Density-matrix bounds for NSO⁻ as the N–S bond stretches, (4e, 4o)

The model geometry is Cs, with these bond lengths in Å: N–S 1.49; S–O 1.52. Angle: O–S–N 123°. From there N–S is set to r = 1.3, 1.49, 1.8, 2.2, 2.5 and 3 Å, the pieces moving rigidly. At each point H is the Coulomb Hamiltonian of 4 electrons in the 4 natural orbitals of a ¹A′ CASSCF/cc-pVDZ solution, with 14 inner orbitals (12 a′, 2 a″) kept full. This finite model is defined by its integrals in double precision, and its lower bounds say nothing about the continuum.

Orbitals at 1.49 Å (Cs labels; main atomic weights):
1 (a′): mixed; N 2p 73%, O 2p 13%
2 (a″): mixed π; N 2p 47%, S 3p 29%
3 (a″): π*(N–S, S–O); N 2p 51%, S 3p 38%
4 (a′): σ*(N–S, S–O); S 3p 30%, N 2p 22%, S 3s 13%, non-valence 17%

E(r) is H's lowest singlet eigenvalue, in millihartree (mEh) from −526.743 hartree. The correlation energy will mean its depth below the restricted Hartree–Fock solution of H that is reached from Φ, the closed-shell determinant of these orbitals with most weight in that state. How do the lower bounds hold up along this path, and do MP2 or coupled cluster fall below them?

Energy bounds are rounded outwards (lower ones down, upper ones up), and MP2, CCSD and CCSD(T) energies towards E. The bounds' gaps, and the percentages that follow, come from the printed numbers.

⟨H⟩ is linear in the one- and two-electron density matrices (the moments), so its minimum under conditions that every state obeys is a lower bound, here certified in interval arithmetic. The minimizing moments are called the optimum. With annihilators a, occupations n = a†a and their total N, ⟨B†B⟩ ≥ 0 for any linear combination B of monomials aa (D), a†a† (Q) or a†a (G). For aaa (T1) or a†aa (T2), the three-electron terms cancel in ⟨B†B + BB†⟩ ≥ 0. The moments are spin-invariant, and obey the sum rules ⟨X(N − 4)⟩ = ⟨XS_z⟩ = 0 for X = 1 or a†a.

Full CI gives the trial state Ψ (¹A′), which is numerically exact, so the gaps below are the lower bounds' own slack.
r | natural occupations | weight of Φ | correlation energy | E ≤
1.3 Å | 1.97 1.95 0.05 0.03 | 0.96 | 54.9 | −3.570
1.49 Å | 1.96 1.91 0.09 0.04 | 0.94 | 66.8 | −67.818
1.8 Å | 1.94 1.82 0.18 0.06 | 0.88 | 93.7 | −27.342
2.2 Å | 1.86 1.60 0.40 0.14 | 0.75 | 123 | 42.00
2.5 Å | 1.78 1.38 0.62 0.22 | 0.61 | 132 | 76.32
3 Å | 1.54 1.14 0.86 0.46 | 0.41 | 172 | 109.99

Lower bounds, with each gap as a share of the correlation energy:
r | DQ | DQG | DQG+T1 | DQG+T1+T2
1.3 Å | −144.5 (257%) | −4.833 (2.3%) | −4.431 (1.6%) | −3.708 (0.25%)
1.49 Å | −240.4 (258%) | −70.11 (3.4%) | −69.062 (1.9%) | −68.042 (0.34%)
1.8 Å | −277 (266%) | −31.95 (4.9%) | −29.79 (2.6%) | −27.959 (0.66%)
2.2 Å | −342 (312%) | 31.70 (8.4%) | 35.48 (5.3%) | 39.32 (2.2%)
2.5 Å | −378 (344%) | 63.00 (10%) | 66.62 (7.3%) | 71.24 (3.8%)
3 Å | −439 (319%) | 91.99 (10%) | 93.99 (9.3%) | 96.70 (7.7%)
mean seconds | 0.02 | 0.04 | 0.06 | 0.1

Next is the DQG optimum, uncertified. An eigenvalue is the least value of a condition's mean square over B with coefficients of norm 1 (– if above −10⁻⁵).
r | DQG gap | largest difference from Ψ's occupations | T1 eigenvalue | T2 eigenvalue | gap closed by T1
1.3 Å | 1.263 | 0.0035 | −0.0021 | −0.0036 | 32%
1.49 Å | 2.292 | 0.0076 | −0.0051 | −0.0079 | 46%
1.8 Å | 4.608 | 0.014 | −0.0098 | −0.017 | 47%
2.2 Å | 10.30 | 0.031 | −0.023 | −0.038 | 37%
2.5 Å | 13.32 | 0.071 | −0.039 | −0.060 | 27%
3 Å | 18.00 | 0.076 | −0.038 | −0.063 | 11%

At 1.49 Å, Ψ has the leading weights |2200⟩ 0.938, |2020⟩ 0.034, |1111⟩ 0.018 (digits are occupations of that point's natural orbitals, in order). The DQG optimum violates T1, for example on orbitals 1 [mixed], 2 [mixed π], 3 [π*(N–S, S–O)] and 4 [σ*(N–S, S–O)]. Take B₁ = a₃↓a₃↑a₁↑ and B₂ = a₄↑a₃↑a₂↓ (braces are anticommutators).
rounded mean of | Ψ | DQG
{B₁†, B₁} = n₁↑n₃↑n₃↓ + (1−n₁↑)(1−n₃↑)(1−n₃↓) = 1 − n₁↑ − n₃↑ − n₃↓ + n₁↑n₃↑ + n₁↑n₃↓ + n₃↑n₃↓ | 0.0413 | 0.0449
{B₂†, B₂} = n₂↓n₃↑n₄↑ + (1−n₂↓)(1−n₃↑)(1−n₄↑) | 0.0057 | 0.0039
{B₁†, B₂} = [n₃↑ + (1−n₃↑)]a†₁↑a†₃↓a₄↑a₂↓ = a†₁↑a†₃↓a₄↑a₂↓ | 0.0143 | 0.0167
In the last column the cross term's size exceeds the Cauchy–Schwarz limit √(0.0449×0.0039) = 0.0132. For B = B₁ − 2B₂, ⟨B†B + BB†⟩ = 0.0449 + 4×0.0039 − 4×0.0167 = −0.0063, against 0.0069 in Ψ. Alone, this 2×2 block gives E ≥ −69.745, closing 16% of the gap.

At 3 Å, where the DQG gap is largest in mEh, Ψ has the leading weights |2200⟩ 0.414, |2020⟩ 0.288, |1111⟩ 0.137. The DQG optimum violates T1, for example on orbitals 1 [σ(N–S)], 2 [mixed π], 3 [π*(N–S, S–O)] and 4 [σ*(N–S)]. Take B₁ = a₃↑a₁↓a₁↑ and B₂ = a₄↑a₂↓a₁↑.
rounded mean of | Ψ | DQG
{B₁†, B₁} = n₁↑n₁↓n₃↑ + (1−n₁↑)(1−n₁↓)(1−n₃↑) = 1 − n₁↑ − n₁↓ − n₃↑ + n₁↑n₁↓ + n₁↑n₃↑ + n₁↓n₃↑ | 0.377 | 0.383
{B₂†, B₂} = n₁↑n₂↓n₄↑ + (1−n₁↑)(1−n₂↓)(1−n₄↑) | 0.090 | 0.033
{B₁†, B₂} = [n₁↑ + (1−n₁↑)]a†₁↓a†₃↑a₄↑a₂↓ = a†₁↓a†₃↑a₄↑a₂↓ | 0.177 | 0.135
In the last column the cross term's size exceeds the Cauchy–Schwarz limit √(0.383×0.033) = 0.112. For B = B₁ − 3B₂, ⟨B†B + BB†⟩ = 0.383 + 9×0.033 − 6×0.135 = −0.130, against 0.125 in Ψ. Alone, this 2×2 block gives E ≥ 92.10, closing 0.6% of the gap.

MP2, CCSD (iterated from the CISD amplitudes) and CCSD(T) are floating-point values for the same H, on the restricted Hartree–Fock solution that Φ relaxes to. A value below a lower bound is marked with the first rung that shows it. A – means that the method was not run, the reference being too poor, or did not converge. Unmarked values lie above E.
r | HOMO–LUMO gap (hartree) | MP2 | CCSD | CCSD(T)
1.3 Å | 0.69 | 5.6 | −3.19 | −3.27
1.49 Å | 0.56 | −54.8 | −66.92 | −67.22
1.8 Å | 0.42 | −7.2 | −23.7 | −26.26
2.2 Å | 0.36 | 130.8 | 55.6 | 16.5 < DQG
2.5 Å | 0.35 | 191.5 | 85.9 | −70.0 < DQG
3 Å | 0.19 | 260.8 | – | –
CCSD(T) is below this H's exact energy at 2.2 Å and 2.5 Å, at 2.5 Å by at least 71.24 − (−70.0) = 141.24 mEh (107% of the correlation energy).

One point's lower bound and another's upper bound enclose E(3 Å) − E(1.49 Å), which the trial energies put at 177.808.
conditions | at least | at most | width over that
DQG | 91.99 − (−67.818) = 159.808 | 109.99 − (−70.11) = 180.1 | 11%
DQG+T1 | 93.99 − (−67.818) = 161.808 | 109.99 − (−69.062) = 179.052 | 9.7%
DQG+T1+T2 | 96.70 − (−67.818) = 164.518 | 109.99 − (−68.042) = 178.032 | 7.6%
DQG proves that 1.49 Å is the lowest of these points in this orbital space, whereas DQ cannot rule out 1.3 Å, 1.8 Å, 2.2 Å, 2.5 Å or 3 Å.